A correlation in the Ising ferromagnet on a three-dimensional net with coordination 3 and 6

The infinite net has sites A, B and C in each cell (x,y,z). The bonds are A–A(0,0,1), A–B, A–B(0,−1,0), A–C, A–C(0,−1,0), B–C(−1,0,0) and their translates, where a bare letter means cell 0. Each site has a spin + or −, and δᵢⱼ is 1 for equal spins and 0 otherwise. The Boltzmann weight has a factor (3/2)^δᵢⱼ for each bond. Up to a shift of the energy's zero, that is H = −ΣJσᵢσⱼ with βJ = 0.203. Bound ⟨δᵢⱼ⟩ on sites A and C(0,−1,0), averaged over the lattice's symmetries, in any periodic Gibbs state.

Bounds are rounded outwards (lower ones down, upper ones up), and the gaps between them come from the printed numbers.

Averaging over lattice symmetries and reversing all spins keeps a state Gibbs. In a Gibbs state any finite set of free sites has Boltzmann probabilities given its boundary (the Dobrushin–Lanford–Ruelle equations), but the boundary's distribution is unknown. So any quantity's average lies between its least and greatest conditional mean, and terms that average to zero by symmetry may be added to it first. The tables give these conditional means, with one boundary state for each distinct row of means, and in each ⟨X⟩ is the wanted average.

Let site 0 = B be free, with the boundary 1 = A, 2 = A(0,1,0), 3 = C(−1,0,0). Take X = (δ₀₁ + δ₀₂)/2.
boundary | odds +:− | X
+++ | 27:8 | 27/35
++− | 3:2 | 3/5
+−+ | 3:2 | 1/2
X is least at +−+, so ⟨X⟩ ≥ 1/2. X is greatest at +++, so ⟨X⟩ ≤ 27/35.

Let sites 0 = B(0,−1,0) and 1 = A be free, with the boundary 2 = A(0,−1,0), 3 = C(−1,−1,0), 4 = A(0,0,1), 5 = A(0,0,−1), 6 = B, 7 = C, 8 = C(0,−1,0). Take X = δ₀₁, Y = δ₀₂, V = (δ₀₄ + δ₀₅)/2 and W = (δ₄₆ + δ₄₇ + δ₄₈ + δ₅₆ + δ₅₇ + δ₅₈)/6. By symmetry ⟨X⟩ = ⟨Y⟩ and ⟨V⟩ = ⟨W⟩.
boundary | odds ++:+−:−+:−− | X | Y | V | W | X − (2/5)(X − Y) − (1/31)(V − W) | X + (1/4)(X − Y) + (2/15)(V − W)
+++++++ | 2187:192:648:128 | 463/631 | 0.754 | 0.754 | 1 | 0.750 | 0.6959
++++++− | 243:48:72:32 | 55/79 | 291/395 | 291/395 | 2/3 | 0.710 | 0.695
+++++−− | 27:12:8:8 | 7/11 | 39/55 | 39/55 | 1/3 | 0.653 | 0.668
++++−−− | 27:27:8:18 | 9/16 | 27/40 | 27/40 | 0 | 0.586 | 0.624
+++−+++ | 243:48:72:32 | 55/79 | 291/395 | 1/2 | 1/2 | 0.712 | 0.686
+++−++− | 27:12:8:8 | 7/11 | 39/55 | 1/2 | 1/2 | 0.665 | 0.618
+++−+−− | 27:27:8:18 | 9/16 | 27/40 | 1/2 | 1/2 | 0.608 | 0.534
+++−−−− | 108:243:32:162 | 54/109 | 351/545 | 1/2 | 1/2 | 0.555 | 0.458
++−−+++ | 27:12:8:8 | 7/11 | 39/55 | 16/55 | 0 | 0.656 | 0.657
++−−++− | 27:27:8:18 | 9/16 | 27/40 | 13/40 | 1/3 | 0.608 | 0.533
++−−+−− | 108:243:32:162 | 54/109 | 351/545 | 194/545 | 2/3 | 0.565 | 0.417
++−−−−− | 432:2187:128:1458 | 378/841 | 0.623 | 0.377 | 1 | 0.539 | 0.323
+−+++++ | 729:64:486:96 | 3/5 | 0.577 | 0.577 | 1 | 0.604 | 0.549
+−++++− | 81:16:54:24 | 3/5 | 97/175 | 97/175 | 2/3 | 0.585 | 0.596
+−+++−− | 9:4:6:6 | 3/5 | 13/25 | 13/25 | 1/3 | 0.562 | 0.645
+−++−−− | 6:6:4:9 | 3/5 | 12/25 | 12/25 | 0 | 2079/3875 | 0.694
+−+−+++ | 81:16:54:24 | 3/5 | 97/175 | 1/2 | 1/2 | 0.582 | 0.611
+−+−++− | 9:4:6:6 | 3/5 | 13/25 | 1/2 | 1/2 | 0.568 | 0.620
+−+−+−− | 6:6:4:9 | 3/5 | 12/25 | 1/2 | 1/2 | 0.552 | 0.630
+−+−−−− | 24:54:16:81 | 3/5 | 78/175 | 1/2 | 1/2 | 0.538 | 0.639
+−−−+++ | 9:4:6:6 | 3/5 | 13/25 | 12/25 | 0 | 0.553 | 0.684
+−−−++− | 6:6:4:9 | 3/5 | 12/25 | 13/25 | 1/3 | 0.546 | 0.655
+−−−+−− | 24:54:16:81 | 3/5 | 78/175 | 97/175 | 2/3 | 0.542 | 0.624
+−−−−−− | 96:486:64:729 | 3/5 | 0.423 | 0.577 | 1 | 0.543 | 0.588
X − (2/5)(X − Y) − (1/31)(V − W) is least at +−++−−−, so ⟨X⟩ ≥ 2079/3875. X + (1/4)(X − Y) + (2/15)(V − W) is greatest at +++++++, so ⟨X⟩ ≤ 0.6959.

Let sites 0 = B(0,−1,0), 1 = C(0,−1,0) and 2 = A be free, with the boundary 3 = A(0,−1,0), 4 = C(−1,−1,0), 5 = B(1,−1,0), 6 = A(0,0,1), 7 = A(0,0,−1), 8 = B, 9 = C. Take X = (δ₀₂ + δ₁₂)/2, Y = (δ₀₃ + δ₁₃ + δ₂₈ + δ₂₉)/4 and V = (δ₂₈ + δ₂₉)/2. By symmetry ⟨X⟩ = ⟨Y⟩ and ⟨X⟩ = ⟨V⟩.
boundary | X | Y | V | X − (5/11)(X − Y) + (1/10)(X − V) | X + (X − Y) − (1/3)(X − V)
+++++++ | 1829/2525 | 2049/2525 | 441/505 | 0.749 | 5203/7575
++++++− | 17/25 | 0.615 | 1/2 | 0.668 | 0.685
+++++−− | 261/425 | 477/850 | 36/85 | 0.609 | 0.604
++++−++ | 17/25 | 241/325 | 49/65 | 0.701 | 0.643
++++−+− | 261/425 | 0.599 | 1/2 | 0.619 | 0.591
++++−−− | 27/50 | 0.644 | 81/130 | 0.579 | 0.464
+++−−++ | 261/425 | 271/425 | 49/85 | 0.629 | 0.578
+++−−+− | 27/50 | 0.5823 | 1/2 | 0.563 | 0.484
+++−−−− | 0.4787 | 0.7122 | 729/925 | 0.5539 | 0.348
++−++++ | 56/85 | 0.757 | 189/221 | 0.684 | 0.626
++−+++− | 92/145 | 329/580 | 1/2 | 0.617 | 0.657
++−++−− | 3/5 | 69/130 | 6/13 | 0.582 | 0.623
++−+−++ | 92/145 | 197/290 | 21/29 | 0.646 | 0.620
++−+−+− | 3/5 | 11/20 | 1/2 | 0.587 | 0.617
++−+−−− | 231/410 | 501/820 | 27/41 | 0.576 | 0.548
++−−−++ | 3/5 | 37/65 | 7/13 | 0.592 | 0.610
++−−−+− | 231/410 | 109/205 | 1/2 | 0.555 | 0.574
++−−−−− | 123/230 | 0.674 | 243/299 | 0.570 | 0.488
+−−++++ | 3/5 | 68/97 | 81/97 | 0.622 | 0.577
+−−+++− | 3/5 | 27/52 | 1/2 | 0.573 | 0.647
+−−++−− | 3/5 | 1/2 | 1/2 | 0.565 | 0.667
+−−+−++ | 3/5 | 8/13 | 9/13 | 0.598 | 0.615
+−−+−−− | 3/5 | 15/26 | 9/13 | 0.580 | 0.654
+−−−−+− | 3/5 | 25/52 | 1/2 | 0.556 | 0.686
+−−−−−− | 3/5 | 123/194 | 81/97 | 0.592 | 0.644
X − (5/11)(X − Y) + (1/10)(X − V) is least at +++−−−−, so ⟨X⟩ ≥ 0.5539. X + (X − Y) − (1/3)(X − V) is greatest at +++++++, so ⟨X⟩ ≤ 5203/7575.

Using every such identity gives a linear program for the boundary states' probabilities. Each row below adds one set of free sites, which replaces any that it contains. Gaps are relative to |⟨δᵢⱼ⟩ − 1/2|, the distance from random states, which is 0.105 at the Monte Carlo estimate ⟨δᵢⱼ⟩ ≈ 0.605.
region added | unknowns | ⟨δᵢⱼ⟩ ≥ | ⟨δᵢⱼ⟩ ≤ | gap | time
each single site | 15 | 0.500 | 0.772 | 259% | 0.01 s
C(−1,0,0), B | 17 | 0.500 | 0.725 | 214% | 0.01 s
B(0,−1,0), A | 53 | 0.555 | 0.673 | 112% | 0.02 s
A, A(0,0,1) | 145 | 0.560 | 0.667 | 102% | 0.04 s
B(0,−1,0), C(0,−1,0), A | 127 | 0.563 | 0.667 | 99.0% | 0.04 s
B(0,−1,0), A, B | 183 | 0.567 | 0.662 | 90% | 0.07 s
B(0,−1,0), C(0,−1,0), A, B | 193 | 0.577 | 0.661 | 80% | 0.06 s
B(0,−1,0), C(0,−1,0), A, B, C | 135 | 0.578 | 0.661 | 79% | 0.03 s
B(0,−1,0), C(0,−1,0), B(1,−1,0), A, B, C | 284 | 0.580 | 0.645 | 62% | 0.2 s
B(0,−1,0), C(0,−1,0), B(1,−1,0), A, B, C, B(1,0,0) | 200 | 0.580 | 0.644 | 61% | 0.2 s

In row 9, the range is [0.531, 0.672] from one region and its own symmetries alone, the same with identities between single sites and [0.580, 0.645] with those between pairs. The largest shifts, in total variation, that each neighbour alone can cause in a site's distribution sum to as much as 6×5/26 ≈ 1.15, so Dobrushin's criterion does not apply. With the weight (3/2)^(δᵢⱼ) changed to w^(δᵢⱼ), row 9 gives [0.531, 0.537] at w = 8/7, [0.549, 0.566] at w = 5/4, [0.619, 0.807] at w = 2 and [0.657, 0.950] at w = 3.